A particle in a polyiamond of 33 triangles

▲A ·· ▲B ▼C ▲D ▼E ▲F ··
▼G ▲H ▼I ▲J ▼K ▲L ▼M ··
▲N ▼O ▲P ▼Q ▲R ▼S ▲T ··
▼U ▲V ▼W ▲X ▼Y ▲Z ▼a ▲b
·· ·· ·· ▼c ▲d ▼e ▲f ▼g

These equilateral triangles of side 1 are joined along their common edges. Bound the lowest eigenvalue λ₁ of the continuum −∇² with hard walls. Then enclose the next levels.

Bounds are rounded outwards (lower ones down, upper ones up), and the tabulated levels μ are rounded down. Gaps and ratios come from the printed bounds.

The area is 33√3/4, so Faber–Krahn gives λ₁ ≥ 1.271. Along the three lattice directions, chord lengths ℓ are at most (5, 4, 4) in H, I, J, K, L, O, P, Q, R, S, W, X and Y; (5, 4, 3) in B, C, D, T, Z, a and c; (5, 3, 3) in d and e. Each chord costs at least π²/ℓ², |∇ψ|² is 2/3 of the three squared derivatives' sum, and no triangle, listed or not, has a smaller Σ1/ℓ² than the first, so λ₁ ≥ (2π²/3)(1/25 + 1/16 + 1/16) ≥ 1.085.

Crouzeix–Raviart functions are linear on each triangle and match only at edge midpoints. Their lowest level μ obeys μu = 16u − 4s, where s sums u over the other edges of an edge's two triangles. By Collatz–Wielandt, the largest s/u for any positive u on the 41 inner edges bounds μ from below:

edge | u | s | s/u ≤
AG | 9 | 31 | 3.445
BC | 18 | 38 + 26 = 64 | 3.556
BI | 38 | 18 + 52 + 69 = 139 | 3.658
CD | 26 | 18 + 25 + 52 = 95 | 3.654
DE | 25 | 26 + 52 + 11 = 89 | 3.560
DK | 52 | 26 + 25 + 74 + 62 = 187 | 3.597
EF | 11 | 25 + 14 = 39 | 3.546
FM | 14 | 11 + 38 = 49 | 3.500
GH | 31 | 9 + 52 + 51 = 112 | 3.613
HI | 52 | 38 + 31 + 51 + 69 = 189 | 3.635
HO | 51 | 31 + 52 + 36 + 66 = 185 | 3.628
IJ | 69 | 38 + 52 + 74 + 87 = 251 | 3.638
JK | 74 | 52 + 69 + 87 + 62 = 270 | 3.649
JQ | 87 | 69 + 74 + 85 + 90 = 318 | 3.656
KL | 62 | 52 + 74 + 38 + 61 = 225 | 3.630
LM | 38 | 14 + 62 + 61 = 137 | 3.606
LS | 61 | 62 + 38 + 76 + 46 = 222 | 3.640
NO | 36 | 51 + 14 + 66 = 131 | 3.639
NU | 14 | 36 + 15 = 51 | 3.643
OP | 66 | 51 + 36 + 85 + 68 = 240 | 3.637
PQ | 85 | 87 + 66 + 68 + 90 = 311 | 3.659
PW | 68 | 66 + 85 + 39 + 58 = 248 | 3.648
QR | 90 | 87 + 85 + 76 + 81 = 329 | 3.656
RS | 76 | 61 + 90 + 81 + 46 = 278 | 3.658
RY | 81 | 90 + 76 + 66 + 63 = 295 | 3.642
ST | 46 | 61 + 76 + 31 = 168 | 3.653
Ta | 31 | 46 + 43 + 23 = 112 | 3.613
UV | 15 | 14 + 39 = 53 | 3.534
VW | 39 | 68 + 15 + 58 = 141 | 3.616
WX | 58 | 68 + 39 + 66 + 39 = 212 | 3.656
XY | 66 | 81 + 58 + 39 + 63 = 241 | 3.652
Xc | 39 | 58 + 66 + 17 = 141 | 3.616
YZ | 63 | 81 + 66 + 43 + 40 = 230 | 3.651
Za | 43 | 31 + 63 + 40 + 23 = 157 | 3.652
Ze | 40 | 63 + 43 + 21 + 19 = 146 | 3.650
ab | 23 | 31 + 43 + 9 = 83 | 3.609
bg | 9 | 23 + 8 = 31 | 3.445
cd | 17 | 39 + 21 = 60 | 3.530
de | 21 | 40 + 17 + 19 = 76 | 3.620
ef | 19 | 40 + 21 + 8 = 69 | 3.632
fg | 8 | 9 + 19 = 28 | 3.500

So μ ≥ 16 − 4×311/85 = 116/85, from PQ. Liu's bound 1/λ₁ ≤ 1/μ + (0.1893h)² allows for what such functions miss on triangles of side h. With h = 1 it gives λ₁ ≥ 1.301. From above, take a continuous piecewise linear ψ with these values on the lattice with h = 1/2, where dots lie on the wall:

     ·       ·   ·   ·   ·   ·
   ·   ·   ·   4   5   5   3   ·
 ·   1   ·   7  10  10   7   3   ·
   ·   3   9  14  15  12   6   ·
     ·   8  15  18  17  11   ·
   ·   6  13  18  19  16   9   ·
 ·   3   9  14  17  17  13   7   ·
   ·   3   7  11  14  14  10   5   ·
     ·   ·   ·   7  10   9   6   2   ·
               ·   4   5   4   2   ·
                 ·   ·   ·   ·   ·

With Σψ² = 5433 and Σψψ′ = 14663 over neighbouring pairs, λ₁ ≤ 32(16299 − 14663)/(16299 + 14663) ≤ 1.691. On finer meshes, the same two methods give:

h | edges | μ | lower | upper | gap/upper | time
1/2 | 181 | 1.534 | 1.513 | 1.682 | 10% | 10 ms
1/4 | 758 | 1.5719 | 1.566 | 1.622 | 3.5% | 20 ms
1/8 | 3100 | 1.585 | 1.583 | 1.603 | 1.2% | 50 ms
1/16 | 12536 | 1.5902 | 1.5898 | 1.5964 | 0.41% | 1.0 s (also bounding λ₂ to λ₉)

The finest mesh also proves λ₂ ≥ ρ = 3.26. For a normalized trial state u of energy Λ < ρ and a field σ with div σ = −Λu, let η² = ∫|σ − ∇u|². Lehmann–Goerisch gives 1/λ₁ ≤ 1/Λ + ρη²/(Λ²(ρ − Λ)).

degree | triangles | η² | lower | upper Λ | gap/upper | time
2 | 132 | 0.011 | 1.579 | 1.6012 | 1.4% | 20 ms
4 | 132 | 0.00234 | 1.5900 | 1.5946 | 0.29% | 20 ms
2 | 236, graded | 0.0017 | 1.5913 | 1.5947 | 0.21% | 10 ms
4 | 340, graded | 1.2×10⁻⁵ | 1.593089 | 1.593113 | 0.0015% | 40 ms

With λ₆ ≥ 7.53 and five trial states of degree 4, the matrix form of the same bound gives:

level | Liu, h = 1/16 | lower | upper | upper over λ₁'s
2 | 3.269 | 3.27441 | 3.27446 | 2.06
3 | 4.141 | 4.14953 | 4.14960 | 2.60
4 | 5.949 | 5.96721 | 5.96768 | 3.75
5 | 6.827 | 6.84317 | 6.84373 | 4.30